Bounding an observable with 2-RDM conditions: 8 electrons in 6 orbitals of the molecule CC(N)=C(N)F with its C2–C4 bond stretched to 3.00 Å

The molecule C₃H₇FN₂ (SMILES CC(N)=C(N)F, with its heavy atoms numbered from the left), with its C2–C4 bond stretched from 1.33 to 3.00 Å. Bond lengths in Å: C4–F 1.38. We keep 8 electrons in 6 localized RHF/6-31G orbitals, and freeze the other 40. Filled in the mean field: 1 = σ(C4–F), 2 = sp(N5), 3 = sp(C2), 4 = p(C4). Empty: 5 = p′(C4), 6 = σ*(C4–F).

H = Σ h_pq E_pq + ½ Σ (pq|rs)(E_pq E_rs − δ_qr E_ps), where E_pq = a_p†a_q + b_p†b_q, and a and b annihilate up and down electrons. Our bounds are for this finite model, defined by these rounded integrals, with h_pq = h_qp, (pq|rs) = (qp|rs) = (rs|pq) and all others zero. Repulsion integrals under 6 were replaced by their mean field. All energies are in millihartree.
h11 = −3622, h22 = −2588, h33 = −2197, h44 = −2823, h55 = −2770, h66 = −2642, h12 = 69, h13 = −15, h14 = −34, h15 = −23, h16 = −142, h23 = −25, h24 = −45, h25 = 122, h26 = 32, h34 = −9, h35 = 187, h36 = −65, h45 = 13, h46 = −12, h56 = 79
(11|11) = 845, (11|22) = 249, (11|33) = 190, (11|44) = 448, (11|55) = 449, (11|66) = 698, (22|22) = 685, (22|33) = 162, (22|44) = 312, (22|55) = 321, (22|66) = 274, (33|33) = 608, (33|44) = 222, (33|55) = 273, (33|66) = 209, (44|44) = 589, (44|55) = 518, (44|66) = 498, (55|55) = 584, (55|66) = 503, (66|66) = 663
(14|14) = 25, (15|15) = 22, (16|16) = 188, (25|25) = 28, (26|26) = 8, (35|35) = 38, (36|36) = 6, (45|45) = 31, (46|46) = 37, (56|56) = 39
(11|13) = −14, (11|15) = 22, (11|16) = −121, (11|25) = −42, (11|26) = −29, (11|35) = −48, (11|36) = 36, (11|46) = 7, (11|56) = 8, (22|15) = 12, (22|16) = 28, (22|25) = 76, (22|26) = 43, (22|35) = −29, (22|46) = −6, (22|56) = 34, (33|15) = −14, (33|16) = 23, (33|25) = −15, (33|35) = 82, (33|36) = −28, (33|45) = −6, (33|56) = −20, (44|12) = −9, (44|13) = 8, (44|14) = 10, (44|16) = 95, (44|23) = 7, (44|25) = −41, (44|26) = −14, (44|35) = −61, (44|36) = 18, (44|46) = 9, (55|12) = −6, (55|13) = 9, (55|15) = −10, (55|16) = 86, (55|23) = 9, (55|25) = −47, (55|26) = −10, (55|35) = −65, (55|36) = 16, (66|16) = −22, (66|23) = 7, (66|25) = −45, (66|26) = −22, (66|35) = −58, (66|36) = 33
(12|16) = −10, (13|16) = 15, (14|45) = −6, (14|46) = 29, (15|16) = −6, (15|56) = 23, (16|25) = −10, (16|35) = −14, (16|56) = −10, (25|26) = 13, (25|35) = 7, (34|45) = −8, (35|36) = −11, (36|56) = −6, (45|46) = −6

We want two-sided bounds on A = E52, the one-electron density matrix element between sp(N5) and p′(C4), in the lowest singlet. Which conditions matter for it? The variational 2-RDM (two-electron reduced density matrix) lower bound, or bootstrap, is a semidefinite program. Its unknowns are the one- and two-body moments (expectation values), and it minimizes ⟨H⟩ under conditions that the true state meets. The moments that it finds, the minimizer, need not be those of any state. They can be taken real, and averaged over spin rotations. We start with the sum rules ⟨N⟩ = 8, ⟨E_pq N⟩ = 8⟨E_pq⟩ and ⟨S²⟩ = 0, and with ⟨O†O⟩ ≥ 0 for every O that removes two electrons (the P condition), adds two (Q) or moves one (G). To bound A, we minimize ⟨A⟩ or ⟨−A⟩ instead, with the ceiling ⟨H⟩ ≤ −13481.41, which is just above the energy of the trial state. At each step we try further conditions, going on to larger ones, up to a limit, if none gains much. We shortlist them by their results, and from that list keep the cheapest that narrows the range at least two thirds as much as the best. Tables also give the gain in the energy bound.

For orbital 1, say, α1 = a1†a1, β1 = b1†b1, α1′ = 1 − α1, n1 = E11, m1 = 2 − n1, S1 is its spin, and z1 and d1 project on zero and double occupation. A configuration lists the number of electrons in each orbital. We compare with a trial state, here the lowest singlet eigenvector, at −13481.418. Its main configurations, with their weights rounded down, are 222200 91.6%, 222020 5.1%, 222011 1.5%, 022202 0.72%, 222002 0.27%, 212120 0.14%. Numbers are computed in floating point unless they are called proved. Proved bounds are rounded outwards. Unproved energies and gains can be off by 1 in their last digit, as we round them so that they add up. Working uses the printed numbers, an expectation value given without working uses the unrounded moments, and a 0 may be a small number rounded.

The trial state has ⟨A⟩ = −0.0294. Adding λA to H, made Hermitian, would change its energy by λ⟨A⟩ − ½χλ² to second order, with χ = 2.48 per hartree. So actual states with a small extra energy g can shift ⟨A⟩ by about √(2χg). P, Q and G bound the energy by −13482.294, which is g = 0.884 below the ceiling, and that suggests a range of ±0.0662. Diagonalizing H + λA for all λ shows that actual singlet states within that g shift it by −0.0654 and +0.0669 at most.

Step 1. The range is −0.0978 to 0.0351, a width of 0.1329. We always look at the end that is further from the trial state's value. Here that is the lower end, the minimizer of ⟨A⟩. We show a few of the moments, rounded, in units of 10⁻⁵. We mostly pick ones that differ a lot from the trial state's, or that A or a test below depends on.
moment | meaning | trial state | minimizer
m1n6 | holes in σ(C4–F) times electrons in σ*(C4–F) | 3187 | 3368
S2·S5 | spin correlation of sp(N5) and p′(C4) | −49 | −455
S4·S5 | spin correlation of p(C4) and p′(C4) | −67 | −414
E52 | an electron from sp(N5) to p′(C4) | −2937 | −9783
E64² | a pair from p(C4) to σ*(C4–F) | −10085 | −11926
E65² | a pair from p′(C4) to σ*(C4–F) | 2571 | 3079
E51E56 | electrons from σ(C4–F) to p′(C4) and from σ*(C4–F) to p′(C4) | −68 | −258
Against the trial state, the minimizer changes the terms of H that move no electrons by +4.41. Among the others, it saves most on moving an electron from sp(N5) to p′(C4) (−0.89), then a pair from p(C4) to σ*(C4–F) (−0.68), then an electron from p′(C4) to σ*(C4–F) (−0.59).

In the first two steps we search separately for broken equations ⟨[H, E_pq]⟩ = 0, and may reserve a numbered test for one of them, even if other kinds of test promise more. To find the other numbered tests, we scan thousands of simple inequalities at the minimizer, and pick a few that it breaks, favouring short ones with a large estimated gain.

(1) An eigenstate's energy doesn't change to first order when sp(N5) is rotated into p′(C4), so ⟨[H, E52]⟩ = 0. We write out the commutator's largest terms, with the moments as plain numbers, and add the others last.
⟨[H, E52]⟩ = ⟨453 E52 + 82 m4 − 41 m4n5 − 123 E52² − 49 n5 + 94 d5 + 4 + …⟩ = 453(−0.09783) + 82(0.14492) − 41(0.24122) − 123(−0.05847) − 49(0.1362) + 94(0.05483) + 4 + 7.331 ≈ −25.321, which is impossible.

Erdahl's T2 condition is ⟨O†O + OO†⟩ ≥ 0 for any sum O of products of a creator followed by two annihilators. The three-body terms cancel.
(2) This tests the amplitude for moving a pair from p′(C4) to σ*(C4–F) with the T2 operators u = b1†a1a5, v = b5†a1a6 and w = b6†a1a5, writing (u,v) for ⟨u†v + vu†⟩.
(u,u) = ⟨α1β1′α5 + α1′β1α5′⟩ = ⟨½ m1 − z1 + ⅔ S1·S5⟩ = ½(1745) − 834 + ⅔(1) ≈ 39
(v,v) = ⟨α1β5′α6 + α1′β5α6′⟩ = ⟨½ n6 + ¼ m1n5 − ¼ m1n6 − ¼ n5n6 + ⅓ S1·S5 + ⅓ S1·S6 + ⅓ S5·S6⟩ = ½(3939) + ¼(623) − ¼(3368) − ¼(1998) + ⅓(1) + ⅓(−21) + ⅓(−1092) ≈ 413
(w,w) = ⟨α1α5β6′ + α1′α5′β6⟩ = ⟨½ n5 − ¼ m1n5 + ¼ m1n6 − ¼ n5n6 + ⅓ S1·S5 + ⅓ S1·S6 + ⅓ S5·S6⟩ = ½(13620) − ¼(623) + ¼(3368) − ¼(1998) + ⅓(1) + ⅓(−21) + ⅓(−1092) ≈ 6626
(u,v) = ⟨−a5†b5†b1a6⟩ = ⟨−½ E51E56⟩ = −½(−258) = 129
(u,w) = ⟨b6†b1α1′ − b6†b1α5⟩ = ⟨½ E61m1 − ⅓ E61n5 − ⅙ E51E65⟩ = ½(−123) − ⅓(235) − ⅙(−634) ≈ −34
(v,w) = ⟨−a6†b6†b5a5⟩ = ⟨−½ E65²⟩ = −½(3079) = −1539.5
For O = 5u − 4v − w, (O,O) = 25(39) + 16(413) + 6626 − 40(129) − 10(−34) + 8(−1539.5) = −2927, which is impossible. The trial state gives 1756.

T1 is like T2, but for products of three annihilators.
(3) This tests the amplitude for moving a pair from p(C4) to σ*(C4–F) with the T1 operators u = a1a6b6, v = a1b1a6 and w = a1a4b4.
(u,u) = ⟨α1α6β6 + α1′α6′β6′⟩ = ⟨½ m1 + d6 − ½ m1n6⟩ = ½(1745) + 1178 − ½(3368) = 366.5
(v,v) = ⟨α1β1α6 + α1′β1′α6′⟩ = ⟨½ n6 + z1 − ½ m1n6⟩ = ½(3939) + 834 − ½(3368) = 1119.5
(w,w) = ⟨α1α4β4 + α1′α4′β4′⟩ = ⟨1 − ½ m1 − m4 + z4 + ½ m1m4⟩ = 100000 − ½(1745) − 14492 + 6821 + ½(391) = 91652
(u,v) = ⟨b6†b1α1′ − b6†b1α6⟩ = ⟨−½ E61n6 + ½ E61m1⟩ = −½(95) + ½(−123) = −109
(u,w) = ⟨a6†b6†b4a4⟩ = ⟨½ E64²⟩ = ½(−11926) = −5963
(v,w) = ⟨−a6†b1†b4a4⟩ = ⟨−½ E14E64⟩ = −½(195) = −97.5
For O = 16u + 2v + w, (O,O) = 256(366.5) + 4(1119.5) + 91652 + 64(−109) + 32(−5963) + 4(−97.5) = −8228, which is impossible. The trial state gives 9106.

T2′ extends T2 by letting each of its two squares add its own single annihilators, on any of the same orbitals, to O. Braces limit O to some orbitals. Three sets in braces give the orbitals for each of O's three factors. Doublet or quartet limits O to that spin. We can ask that a few orbitals have a positive reduced density matrix, with only the electron numbers and spins that the other orbitals can complete. Its higher moments are new unknowns, shared with any other condition on those orbitals. The Brillouin conditions are ⟨[H, E_pq]⟩ = 0, which holds in any eigenstate. The stability condition is ⟨[O†, [H, O]]⟩ ≥ 0 for every combination O of the E_pq, which keeps N and S and so can't lower the energy.
A condition's cost is its number of Lagrange multipliers: one for an equation or inequality, and r(r + 1)/2 for each spin block with r rows, which makes 2034 for P, Q and G.
To search for good orbitals for a type of condition, we estimate the gains of many choices for the end that we look at, solve with up to three of the most promising, and list the best for that end. Other candidates may just take the orbitals of a numbered test. In all we solve with 15 conditions, and list 9.
condition | cost | energy gain | least ⟨A⟩ | greatest ⟨A⟩ | width
(1) alone | 1 | 0.000 | −0.0622 | −0.0013 | 0.0609
Brillouin conditions | 15 | 0.000 | −0.0497 | −0.0144 | 0.0353
T1 on {1,4,6} | 37 | 0.115 | −0.0935 | 0.0308 | 0.1243
quartet T2 on {1,5,6} | 45 | 0.209 | −0.0887 | 0.0293 | 0.1180
T2′ on {1,2} | 81 | 0.000 | −0.0978 | 0.0351 | 0.1329
density matrix of {1,5,6} | 91 | 0.320 | −0.0834 | 0.0230 | 0.1064
T2 on {1,5,6}†{1}{5,6} | 99 | 0.114 | −0.0936 | 0.0307 | 0.1243
T1 on {1,6}{1,4,5}{4,5,6} | 181 | 0.343 | −0.0837 | 0.0207 | 0.1044
stability condition | 666 | 0.000 | −0.0978 | 0.0351 | 0.1329
The Brillouin conditions close 0% of the energy gap, but 73% of the range. We keep (1) alone.

Step 2. We look at the lower end, the minimizer of ⟨A⟩.
moment | meaning | trial state | minimizer
S4·S5 | spin correlation of p(C4) and p′(C4) | −67 | −1040
E52 | an electron from sp(N5) to p′(C4) | −2937 | −6216
E62 | an electron from sp(N5) to σ*(C4–F) | 925 | 3846
E65 | an electron from p′(C4) to σ*(C4–F) | −5220 | −5630
E64² | a pair from p(C4) to σ*(C4–F) | −10085 | −11899

(4) An eigenstate's energy doesn't change to first order when σ*(C4–F) is rotated into sp(N5), so ⟨[H, E26]⟩ = 0.
⟨[H, E26]⟩ = ⟨−684 E62 − 138 E52 − 28 m4 + 41 E65m4 + 20 n5 − 43 E65 + 121 E52E62 + …⟩ = −684(0.03846) − 138(−0.06216) − 28(0.14988) + 41(−0.10001) + 20(0.13965) − 43(−0.0563) + 121(−0.0188) + 7.539 ≈ −15.548, which is impossible.

(5) This tests the amplitude for moving a pair from p(C4) to σ*(C4–F) with the T1 operators u = a1a6b6, v = a1a4b4 and w = a4a6b6.
(u,u) = ⟨α1α6β6 + α1′α6′β6′⟩ = ⟨½ m1 + d6 − ½ m1n6⟩ = 374
(v,v) = ⟨α1α4β4 + α1′α4′β4′⟩ = ⟨1 − ½ m1 − m4 + z4 + ½ m1m4⟩ = 90925
(w,w) = ⟨α4α6β6 + α4′α6′β6′⟩ = ⟨½ m4 + d6 − ½ m4n6⟩ = 6376
(u,v) = ⟨a6†b6†b4a4⟩ = ⟨½ E64²⟩ = −5950
(u,w) = ⟨−a4†a1 + a4†a1α6 + a4†a1β6⟩ = ⟨−½ E41 + ½ E41n6⟩ = −267
(v,w) = ⟨−a6†b6†b4a1⟩ = ⟨−½ E61E64⟩ = −201
For O = 16u + v + w, (O,O) = 256(374) + 90925 + 6376 + 32(−5950) + 32(−267) + 2(−201) = −6301, which is impossible. The trial state gives 7534.

A triangle inequality says that the probabilities of an occupation pattern on three spin orbitals and of its opposite have a nonnegative sum.
We solve with 13 conditions, and list 9.
condition | cost | energy gain | least ⟨A⟩ | greatest ⟨A⟩ | width
(4) alone | 1 | 0.000 | −0.0589 | −0.0049 | 0.0540
Brillouin conditions | 15 | 0.000 | −0.0497 | −0.0144 | 0.0353
T1 on {1,4}{4,6}{4,6} | 22 | 0.048 | −0.0613 | −0.0017 | 0.0596
density matrix of {1,4,6} | 91 | 0.323 | −0.0567 | −0.0076 | 0.0491
density matrix of {1,5,6} | 91 | 0.320 | −0.0557 | −0.0073 | 0.0484
T1 on {1,4,5,6} | 220 | 0.345 | −0.0568 | −0.0081 | 0.0487
quartet T2 on {1,4,5,6} | 300 | 0.470 | −0.0528 | −0.0098 | 0.0430
all triangle inequalities | 440 | 0.000 | −0.0622 | −0.0013 | 0.0609
T1 on {1,4,5}{1,4,5,6}{2,4,5,6} | 685 | 0.379 | −0.0543 | −0.0086 | 0.0457
We keep the Brillouin conditions.

Step 3. We look at the lower end, the minimizer of ⟨A⟩. The unit is now 10⁻⁴.
moment | meaning | trial state | minimizer
m2 | holes in sp(N5) | 39 | 85
m2n5 | holes in sp(N5) times electrons in p′(C4) | 65 | 145
E52 | an electron from sp(N5) to p′(C4) | −294 | −497
E52² | a pair from sp(N5) to p′(C4) | −440 | −879
E64² | a pair from p(C4) to σ*(C4–F) | −1008 | −1256

(6) This tests the amplitude for moving a pair from p(C4) to σ*(C4–F) with the T1 operators u = a1a6b6, v = a1a5b5 and w = a1a4b4.
(u,u) = ⟨α1α6β6 + α1′α6′β6′⟩ = ⟨½ m1 + d6 − ½ m1n6⟩ = ½(178) + 123 − ½(343) = 40.5
(v,v) = ⟨α1α5β5 + α1′α5′β5′⟩ = ⟨½ m1 + d5 − ½ m1n5⟩ = ½(178) + 578 − ½(77) = 628.5
(w,w) = ⟨α1α4β4 + α1′α4′β4′⟩ = ⟨1 − ½ m1 − m4 + z4 + ½ m1m4⟩ = 10000 − ½(178) − 1470 + 710 + ½(41) = 9171.5
(u,v) = ⟨a6†b6†b5a5⟩ = ⟨½ E65²⟩ = ½(324) = 162
(u,w) = ⟨a6†b6†b4a4⟩ = ⟨½ E64²⟩ = ½(−1256) = −628
(v,w) = ⟨a5†b5†b4a4⟩ = ⟨½ E54²⟩ = ½(−4352) = −2176
For O = 20u − 2v + w, (O,O) = 400(40.5) + 4(628.5) + 9171.5 − 80(162) + 40(−628) − 4(−2176) = −1490.5, which is impossible. The trial state gives 2218.

We solve with 14 conditions, and list 7.
condition | cost | energy gain | least ⟨A⟩ | greatest ⟨A⟩ | width
T1 on {1}{4,5,6}{4,5,6} | 51 | 0.088 | −0.0489 | −0.0153 | 0.0336
T2 on {1,2,6}†{1,6}{5,6} | 276 | 0.064 | −0.0484 | −0.0149 | 0.0335
quartet T2 on {1,4,5,6} | 300 | 0.475 | −0.0438 | −0.0192 | 0.0246
T2 on {1,5,6} | 423 | 0.226 | −0.0474 | −0.0163 | 0.0311
density matrix of {1,4,5,6} | 507 | 0.700 | −0.0378 | −0.0225 | 0.0153
stability condition | 666 | 0.000 | −0.0497 | −0.0144 | 0.0353
T2′ on {1,5,6}†{1,2}{1,2,5,6} | 1110 | 0.209 | −0.0455 | −0.0160 | 0.0295
We keep the density matrix of {1,4,5,6}.

Step 4. We look at the lower end, the minimizer of ⟨A⟩. The unit is now 10⁻⁵.
moment | meaning | trial state | minimizer
m2 | holes in sp(N5) | 394 | 555
n5 | electrons in p′(C4) | 12783 | 13206
E52 | an electron from sp(N5) to p′(C4) | −2937 | −3783
E65 | an electron from p′(C4) to σ*(C4–F) | −5220 | −5372
E52² | a pair from sp(N5) to p′(C4) | −4399 | −6330

We solve with 11 conditions, and list 8.
condition | cost | energy gain | least ⟨A⟩ | greatest ⟨A⟩ | width
density matrices of {1,2,4}, {2,3,4} and {2,4,6} | 273 | 0.010 | −0.0375 | −0.0227 | 0.0148
T2 on {2,3,4} | 423 | 0.001 | −0.0377 | −0.0225 | 0.0152
doublet T1 on {1,6}{2,6}{1,2,3,4,5} | 435 | 0.000 | −0.0378 | −0.0225 | 0.0153
all triangle inequalities | 440 | 0.000 | −0.0378 | −0.0225 | 0.0153
T1 on {1,6}{1,4,5,6}{2,4,5,6} | 510 | 0.002 | −0.0378 | −0.0226 | 0.0152
doublet T1 | 2485 | 0.024 | −0.0372 | −0.0232 | 0.0140
all of T1 | 2695 | 0.024 | −0.0372 | −0.0232 | 0.0140
quartet T2 | 4095 | 0.110 | −0.0344 | −0.0250 | 0.0094
We keep quartet T2.

For comparison, we add whole conditions to P, Q and G in place of ours.
condition | cost | energy gap | width | width with the Brillouin conditions too
all of T1 | 2695 | 0.332 | 0.0824 | 0.0213
all of T2′ | 30201 | 0.007 | 0.0173 | 0.0042

For the conditions that we kept, the Lagrange multipliers write A and −A as constants plus terms with nonnegative expectation values (sum-of-squares certificates, too long to print). Rounding them and the trial state, checking in exact arithmetic and rounding the result outwards proves −0.0344 ≤ ⟨A⟩ ≤ −0.0249.